Grand potential of free fermions on the body-centred cubic lattice with two types of bond at T = 1

The infinite body-centred cubic lattice has a site at each integer (r₁,r₂,r₃). Sites that differ by (1,0,0) or (0,1,0) share a bond of type 1, and those that differ by (0,0,1) or (1,1,1) share a bond of type 2. Spinless fermions hop with the one-particle matrix h, whose elements are −2 on type 1 and −1 on type 2, at zero chemical potential. With Boltzmann's constant 1, bound W = −T ln 2 − Ω, where Ω is the grand potential per site.

Bounds are rounded outwards (lower ones down, upper ones up), and the gaps between them come from the printed numbers.

Over h's eigenvalues ε, Ω = ⟨ε⟩/2 − T⟨ln 2cosh(ε/2T)⟩. So W is the mean of g(x) = ln cosh((1/2)√x) over the spectrum of x = h². As a sum of T ln(1 + x/ν²) over Matsubara frequencies ν, g has derivatives of alternating sign. The largest absolute row sum of h is 12, so x ≤ 144.

Summing the squares in a row of hᵏ gives the diagonal of h²ᵏ.
h²: 4×2² + 4×1² = 20; h⁴: 20² + 2×10² + 6×8² + 12×4² + 2×2² + 4×1² = 1188; h⁶: 4×108² + 4×81² + 12×36² + 4×27² + 4×24² + 8×18² + 8×12² + 4×8² + 8×6² + 4×3² + 4×1² = 98000.

For k = 0, 1, …, the moments mₖ = ⟨xᵏ⟩ begin 1, 20, 1188, 98000, 9412900, 985899600, 109202219280, 12578687035200. The means of (144 − x)xᵏ begin 124, 1692, 73072, 4699100, 369558000, 32767323120.

A Gauss, Radau or Lobatto rule replaces the spectrum by a few weighted nodes with the same moments up to order K, fixing none, one or both ends of x's range as nodes. The others are the roots of a polynomial that is orthogonal under the weight which vanishes at those ends. The rule integrates a Hermite interpolant of g, whose remainder has one sign, so rules with a node at 0 give lower bounds and the others upper bounds.
K = 1: Lobatto gives (31/36) g(0) + (5/36) g(144), so W ≥ 0.737.
   Gauss gives g(20), so W ≤ 1.555.
K = 2: Radau gives (197/297) g(0) + (100/297) g(297/5), so W ≥ 1.064.
   Radau gives 0.9512 g(423/31) + (197/4041) g(144) ≈ 1.121 + 0.259, so W ≤ 1.380.
K = 3: Lobatto gives 0.5890 g(0) + 0.38863 g(43.187) + 0.022337 g(144) ≈ 0 + 1.0081 + 0.1185, so W ≥ 1.126.
   Gauss, from the roots of 197x² − 18560x + 137164, gives 0.8473 g(8.084) + 0.1527 g(86.13) ≈ 0.665 + 0.603, so W ≤ 1.268.
K = 4: Radau, from the roots of 34291x² − 4489625x + 98657825, gives 0.5028 g(0) + 0.41581 g(27.935) + 0.08141 g(103.0) ≈ 0 + 0.8127 + 0.3567, so W ≥ 1.169.
   Radau, from the roots of 387379x² − 28690661x + 163210001, gives 0.7914 g(6.209) + 0.19643 g(67.854) + 0.012204 g(144) ≈ 0.5004 + 0.6729 + 0.0648, so W ≤ 1.239.

Gaps are relative to the last row's midpoint, W ≈ 1.20, and some odd K are skipped.
K | W ≥ | W ≤ | gap/W
5 | 1.183 | 1.218 | 2.9%
6 | 1.192 | 1.211 | 1.6%
7 | 1.1957 | 1.2052 | 0.79%
8 | 1.1980 | 1.2032 | 0.43%
10 | 1.1996 | 1.2012 | 0.13%
12 | 1.20018 | 1.20064 | 0.038%
14 | 1.20033 | 1.20048 | 0.013%
These rules and 14 exact moments took 0.1 s. The high-temperature series begins 5/2 − 99/16 + 1225/36 − 1142995/4608 ≈ −217.7, with growing terms. Over a range of T, K = 8 gives:
T | W ≥ | W ≤
4 | 0.551531 | 0.551532
2 | 0.884180 | 0.884259
1 | 1.1980 | 1.2032
1/2 | 1.409 | 1.448
1/4 | 1.522 | 1.609

Now reverse the hopping's sign on the (1,0,0) bonds.
h²: 4×2² + 4×1² = 20; h⁴: 20² + 2×8² + 2×6² + 12×4² + 2×2² + 4×1² = 804; h⁶: 4×84² + 4×33² + 4×24² + 4×21² + 20×12² + 4×8² + 16×6² + 4×3² + 4×1² = 40400.
The moments become 1, 20, 804, 40400, 2262820, 135147600, …, first differing at m₂. With the same K for both models, it takes K = 4 to prove that this lowers Ω, by W ≥ 1.306 against the old bound, W ≤ 1.239.